37 particles with the Coulomb repulsion 1/r in a periodic 2D cell

37 identical classical particles lie in a periodic cell of area 37, which is a 1 : 2 rectangle. They and their images interact by v(r) = 1/r, in a uniform neutralizing background. Enclose e₀, the least value of the energy per particle e.

Bounds, including those on the frustration, are rounded outwards (lower ones down, upper ones up) after allowing for numerical error, which can move even a round value. Gaps come from the printed bounds.

The edges are 4.301, 8.602, and the wave exp(2πik·x) with indices (n₁ n₂) has k² = q/74, where q = 4n₁² + n₂². Take Ewald's split v = s + w with s = erfc(√π r)/r, and let a hat denote the Fourier transform. Then e = b + ½ Σ s(r) + ½ Σ m ŵ(k). The first sum is over a particle's partners and images, averaged over particles, and the second over k ≠ 0, with m = |Σ exp(2πik·x)|²/1369. The constant is b = [−ŝ(0) − w(0)]/2 = −2. Both sums are nonnegative, so e₀ ≥ −2.0001.

A Bravais lattice fits if its reciprocal basis has integer indices with determinant ±37. The best found are:
basis | q | first three r (partners) | ½ Σ s | ½ Σ m ŵ | e, at most
(4 3) (3 −7) | 73, 85 | 0.993 (2), 1.072 (2), 1.186 (2) | 0.02213 | 0.02213 | −1.95574
(1 8) (4 −5) | 68, 89 | 0.959 (2), 1.097 (2), 1.214 (2) | 0.02438 | 0.02438 | −1.95124
(2 −7) (3 8) | 65, 100 | 0.937 (2), 1.162 (2), 1.168 (2) | 0.0261 | 0.0261 | −1.9478
(4 −1) (1 9) | 65, 85 | 0.937 (2), 1.072 (2), 1.356 (2) | 0.02744 | 0.02744 | −1.9451
The best of 304 numerical descents is lower by 0.00074. A particle's nearest partners average 0.054 at 0.92, 0.11 at 0.94–0.95, 0.11 at 0.97–0.98, 0.43 at 0.99–1.01, 2.81 at 1.03–1.07 and 2.16 at 1.08–1.17, and its verified energy gives e₀ ≤ −1.95648.

Following Delsarte and Yudin, move a function g(x) = Σ g_k cos(2πk·x)/37 from the first sum to the second. Both stay nonnegative if g lies below s summed over images and g_k ≥ −ŵ(k), and the bound rises by [g₀ − g(0)]/2. Linear programs find g, and Taylor bounds on boxes prove the inequality. Gaps are relative to the 0.0435 between b and the upper bound. Unused waves have g_k = 0, so their ½ Σ m ŵ is dropped, which is listed for the best trial on the same scale. The relaxed (dual) optimum can give an unused wave an impossible m ≤ −0.002, and the first with k² < 5.5 is named.
q up to | waves | lower bound | gap | dropped | violated | seconds
20 | 36 | −1.9975 | 94% | 50% | m(0 5) = −0.13 | 0.3
49 | 76 | −1.9848 | 65% | 49% | m(2 6) = −0.25 | 0.3
81 | 130 | −1.9792 | 52% | 16% | m(4 6) = −0.22 | 0.8
164 | 264 | −1.96025 | 8.7% | under 0.1% | m(0 13) = −0.12 | 1.3
245 | 388 | −1.95999 | 8.1% | under 0.1% | m(0 16) = −0.097 | 1.2
373 | 588 | −1.95996 | 8.0% | under 0.1% | m(2 19) = −0.021 | 1.9
So −1.95996 ≤ e₀ ≤ −1.95648.

Some waves of the best certificate, with m averaged over those related by symmetry (uncertified; 0 means zero within the solvers' tolerance):
indices | number | q | k | ŵ | ŵ + g_k | m, relaxed | m, trial
(0 1) | 2 | 1 | 0.116 | 6.63 | 6.68 | 0 | 1×10⁻⁷
(0 2) | 2 | 4 | 0.232 | 2.41 | 2.45 | 0 | 2×10⁻⁸
(1 0) | 2 | 4 | 0.232 | 2.41 | 2.45 | 0 | 2×10⁻⁶
(0 8) | 2 | 64 | 0.930 | 0.0212 | 0.00721 | 0 | 0.0051
(4 0) | 2 | 64 | 0.930 | 0.0212 | 0.00441 | 0 | 4×10⁻⁵
(2 7) | 4 | 65 | 0.937 | 0.0201 | 0.00557 | 0 | 0.020
(4 1) | 4 | 65 | 0.937 | 0.0201 | 0.0038 | 0 | 5×10⁻⁵
(1 8) | 4 | 68 | 0.959 | 0.0170 | 0.0042 | 0 | 0.011
(4 2) | 4 | 68 | 0.959 | 0.0170 | 0.0024 | 0 | 7×10⁻⁵
(3 6) | 4 | 72 | 0.986 | 0.0136 | 0.0019 | 0 | 0.020
(4 3) | 4 | 73 | 0.993 | 0.0129 | 0.00087 | 0 | 0.0014
(2 8) | 4 | 80 | 1.040 | 0.00880 | 0 | 0.0039 | 0.012
(4 4) | 4 | 80 | 1.040 | 0.00880 | 0 | 0.34 | 0.33
(0 9) | 2 | 81 | 1.046 | 0.00834 | 0 | 0.64 | 0.65
(1 9) | 4 | 85 | 1.072 | 0.00674 | 0 | 0.037 | 0.016
(3 7) | 4 | 85 | 1.072 | 0.00674 | 0 | 0.029 | 0.0087
(4 5) | 4 | 89 | 1.097 | 0.00545 | 0 | 0.63 | 0.53
(2 9) | 4 | 97 | 1.145 | 0.00359 | 6.6×10⁻⁶ | 0 | 0.0019
(0 10) | 2 | 100 | 1.162 | 0.00307 | 0 | 0.29 | 0.11
(3 8) | 4 | 100 | 1.162 | 0.00307 | 0.00056 | 0 | 0.0015
Over all waves, and from unrounded values, the trial's ½ Σ (ŵ + g_k) m is 64% of the gap, with 6% from (2 7), and its pairs' s − g is the rest.

The infinite triangular crystal has e = −1.960516. This cell provably frustrates it, by between 0.00055 and 0.0041 per particle.